Gap of an XYZ ferromagnet at its factorizing field on the martini lattice

Spins ½ sit on the martini lattice, a honeycomb with every second site replaced by a triangle (each triangle site has 2 triangle bonds and 1 linking bond; each lone site has 3 linking bonds). H sums a term h over the bonds: P + Q on triangle bonds and (1/2)P + (1/2)Q on linking bonds, where P projects on 3|↑↑⟩ − 5|↓↓⟩ and Q on the singlet. Bound the least nonzero level Δ in the limit of large tori.

All bounds are rounded outwards (lower ones down, upper ones up). The percentage width comes from the printed bounds.

In Pauli matrices, h = 1/2 − (8/17)XX′ − (1/34)YY′ − (2/17)(Z + Z′) on triangle bonds and h = 1/4 − (4/17)XX′ − (1/68)YY′ − (1/17)(Z + Z′) on linking bonds. The two uniform products of |↑⟩ ± (√15/5)|↓⟩ have zero energy, and overlap by 1/4 per site. This H also governs the second moments of a random circuit of Haar gates on sites of dimension 4.

Upper bounds. Call one ground state's spin 0 and the orthogonal spin 1. Then h on triangle bonds gives 01 the energy 16/17 and 11 the energy 2/17, with amplitude −1/17 for 01 ↔ 10 and −√15/17 for 01 ↔ 11; h on linking bonds gives 01 the energy 8/17 and 11 the energy 1/17, with amplitude −1/34 for 01 ↔ 10 and −√15/34 for 01 ↔ 11. Waves of a few flips become orthogonal to both ground states on large tori. One flip spread evenly over all sites costs 3/2 × 15/17 + 3/2 × 15/34 = 135/68. The normalized uniform waves of one flip on triangle sites, one flip on lone sites, two on triangle bonds and two on linking bonds have the matrix [[38/17,−√3/34,−2√15/17,−√15/34], [−√3/34,24/17,0,−3√5/34], [−2√15/17,0,48/17,0], [−√15/34,−3√5/34,0,49/17]], whose lowest level gives Δ ≤ 1.38. The best one-flip Bloch wave found gives Δ ≤ 1.41. Bloch waves of all configurations within 1, 2, 3 moves of one flip (10, 29, 97 per cell, 0.07 s) give 1.38, 1.29, 1.23, and 6.6% of the best one's weight is on single flips. Allowing up to 5 moves gains nothing in the first 3 digits.

Lower bounds come from H² ≥ γH. In H², products of disjoint bonds are ≥ 0, and adjacent ones obey {h,h′} ≥ −c(h + h′), with c set by the worse parity sector of three spins:
linking then linking, on ↑↑↑, ↓↓↑, ↓↑↓, ↑↓↓: h + h′ = [[18,−15,0,−15], [−15,42,−17,0], [0,−17,34,−17], [−15,0,−17,42]]/68, {h,h′} = [[81,−195,255,−195], [−195,425,−357,257], [255,−357,289,−357], [−195,257,−357,425]]/2312, c = 2/17
linking then triangle, on ↑↑↑, ↓↓↑, ↓↑↓, ↑↓↓: h + h′ = [[27,−15,0,−30], [−15,59,−34,0], [0,−34,51,−17], [−30,0,−17,67]]/68, {h,h′} = [[81,−195,255,−195], [−195,425,−357,257], [255,−357,289,−357], [−195,257,−357,425]]/1156, c = 2√2/17 ≤ 0.167
triangle then triangle, on ↑↑↑, ↓↓↑, ↓↑↓, ↑↓↓: h + h′ = [[18,−15,0,−15], [−15,42,−17,0], [0,−17,34,−17], [−15,0,−17,42]]/34, {h,h′} = [[81,−195,255,−195], [−195,425,−357,257], [255,−357,289,−357], [−195,257,−357,425]]/578, c = 4/17
Also h² = h on triangle bonds and h² = (1/2)h on linking bonds. So the weakest bonds, the linking ones, are left with γ = 1/2 − 2 × 0.167 − 2 × 2/17 ≈ −0.069, which proves nothing.

Knabe's argument squares the star of bonds at each site, which counts each adjacent pair once and each h² twice. The star of 3 at triangle sites has gap ≥ 0.459 and the star of 3 at lone sites has gap (51 − √545)/68 ≥ 0.406. Then the weakest bonds, the triangle ones, are left with γ = 0.459 + 0.459 − 1 ≈ −0.082, which proves nothing.
The triangles of bonds have gap 26/17. Square each instead, correct the count of h², and pay c for the adjacent pairs left over. Then the weakest bonds, the linking ones, are left with γ = 1/2 − 2 × 0.167 − 2 × 2/17 ≈ −0.069, which proves nothing.

A semidefinite program instead splits H² − γH, sharing out its nearby products and each P and Q among clusters so that every cluster's operator is ≥ 0:
clusters added | shapes so far | unknown weights | Δ ≥ | seconds
three connected sites | 3 | 8 | 0.188 | 0.02
a site with its neighbours and all their mutual bonds | 5 | 21 | 0.366 | 0.04
all connected sets of 4 | 7 | 36 | 0.366 | 0.05
all connected sets of 5 | 12 | 95 | 0.382 | 0.2
Without the products of disjoint bonds, the last row would give 0.368.

So 0.382 ≤ Δ ≤ 1.23, a width of 69% of the upper bound.